⁵³Ca in the f7/2–p3/2–p1/2–f5/2 shell model with a Gaussian force, spin 1/2

⁵³Ca is modelled as 13 neutrons outside an inert ⁴⁰Ca core, in the finite basis of the orbits 0f7/2, 1p3/2, 1p1/2 and 0f5/2 at ε = 0, 2.1, 4 and 6.5 MeV. They interact only through the force v exp(−r₁₂²/(0.6 b)²), for oscillator orbitals of length b, with v = −48 MeV in spin singlets and 0 MeV in triplets. Bound E, the lowest of the 415 levels with spin I = 1/2.

Bounds are rounded outwards (lower ones down, upper ones up). Gaps come from the printed numbers, and each set of other percentages is rounded to sum to 100%, counting any unlisted rest.

Some diagonal elements of the interaction V, in MeV:
p3/2–p3/2, J = 0, 2: −1.04, −0.28
p3/2–p1/2, J = 1, 2: 0, −0.55
p3/2–f5/2, J = 1…4: 0, −0.10, −0.02, −0.36
p1/2–p1/2, J = 0: −0.52
p1/2–f5/2, J = 2, 3: −0.34, −0.01
f5/2–f5/2, J = 0, 2, 4: −1.05, −0.29, −0.13
Between J = 0 pairs in f7/2, p3/2, p1/2, f5/2, V ≈ [−1.41, −0.52, −0.37, −1.22; −0.52, −1.04, −0.74, −0.45; −0.37, −0.74, −0.52, −0.32; −1.22, −0.45, −0.32, −1.05].

Average over all determinants of (f7/2)⁸ (p3/2)⁴ (p1/2)¹. Pair counts times means of the unrounded V are 28·(−0.2489) for f7/2–f7/2, 32·(−0.1525) for f7/2–p3/2, 8·(−0.1621) for f7/2–p1/2, 6·(−0.4026) for p3/2–p3/2 and 4·(−0.3438) for p3/2–p1/2. With Σε = 12.4, this centroid, taken without regard to spin, is −4.54.

H is the sum over 78 pairs of V + (ε₁ + ε₂)/12, whose lowest eigenvalues are at least −2.574 (J = 0), −1.216 (J = 2), −0.744 (J = 4) and −0.665 (J = 0). So E ≥ 78·(−2.574) ≥ −200.78. By Sasaki's bound one pair state holds at most (13 − 1)/2 = 6 pairs, so filling the multiplets gives E ≥ 6·(−2.574) + 30·(−1.216) + 42·(−0.744) ≥ −83.18.

Minimizing ⟨H⟩ over two-body density matrices that obey necessary conditions gives a lower bound. Coupled to good angular momentum, the matrix has 94 entries, with ⟨I²⟩ = 3/4. D, Q and G require ⟨O†O⟩ ≥ 0 for O = aa, a†a† and a†a, and T1 and T2 require ⟨O†O + OO†⟩ ≥ 0 for a†a†a† and a†a†a, in blocks labelled by the rank of O. Where a row's optimum clearly violates a block not yet imposed, one is named.
conditions | blocks, largest size | E ≥ | gap | violated eigenvalue | time
D | 7, 8 | −121.401 | 3923% | G(1): −7.7 | 30 ms
DQ | 14, 8 | −26.267 | 720% | G(1): −2.5 | 50 ms
DG | 15, 13 | −5.521 | 22% | Q(0): −0.20 | 90 ms
DQG | 22, 13 | −5.065 | 6.3% | T1(3/2): −0.013 | 0.1 s
+T1 | 31, 28 | −5.020 | 4.8% | T2(1/2): −0.0063 | 0.4 s
+T2 | 41, 89 | −4.929 | 1.7% | – | 3 s
From above, diagonalization (7,531 states, 0.7 s) gives −4.878. So −4.929 ≤ E ≤ −4.878 MeV, with the lower bound from the +T2 row, whose own certificate isn't printed. Gaps to that upper bound are shares of 2.97 MeV, the depth of V's lowest eigenvalue.

In the trial state, the DQG certificate's squares make up its gap of 0.187 MeV (G 74%, Q 22%, D 4%). Of its 8 G blocks, these matter most. Listed, from unrounded values, are the lowest eigenvalue at the DQ optimum, the MeV lost if the block is dropped, its squares' value in the trial state, and the main transitions in its leading square.
block | eigenvalue | loss | value | transitions
(1) | −2.50 | 0.86 | 0.03 | 89% f5/2→f7/2
(3) | −1.85 | 0.14 | 0.04 | 51% f7/2→f7/2, 40% f5/2→f5/2
(2) | −1.89 | 0.12 | 0.05 | 78% f5/2→f7/2, 16% f5/2→p3/2
(4) | −1.39 | 0.056 | 0.02 | 76% f5/2→f7/2, 14% f5/2→p3/2, 9% p1/2→f7/2

The orbits' occupations (uncertified), and the number of pairs in the fullest J = 0 state:
optimum | f7/2 | p3/2 | p1/2 | f5/2 | pairs
DQ | 6.16 | 2.84 | 1.00 | 3.00 | 13.98
DQG | 7.93 | 3.94 | 1.02 | 0.11 | 1.03
+T1 | 7.94 | 3.95 | 1.02 | 0.09 | 1.04
+T2 | 7.95 | 3.96 | 1.02 | 0.07 | 1.03
diagonalization | 7.96 | 3.98 | 1.01 | 0.06 | 1.02

With ⟨H⟩ ≤ −4.87 added, the last rung proves that the lowest state has, on average, 7.89 to 7.99 nucleons in f7/2, 3.87 to 4.00 in p3/2, 0.96 to 1.09 in p1/2 and 0.02 to 0.16 in f5/2.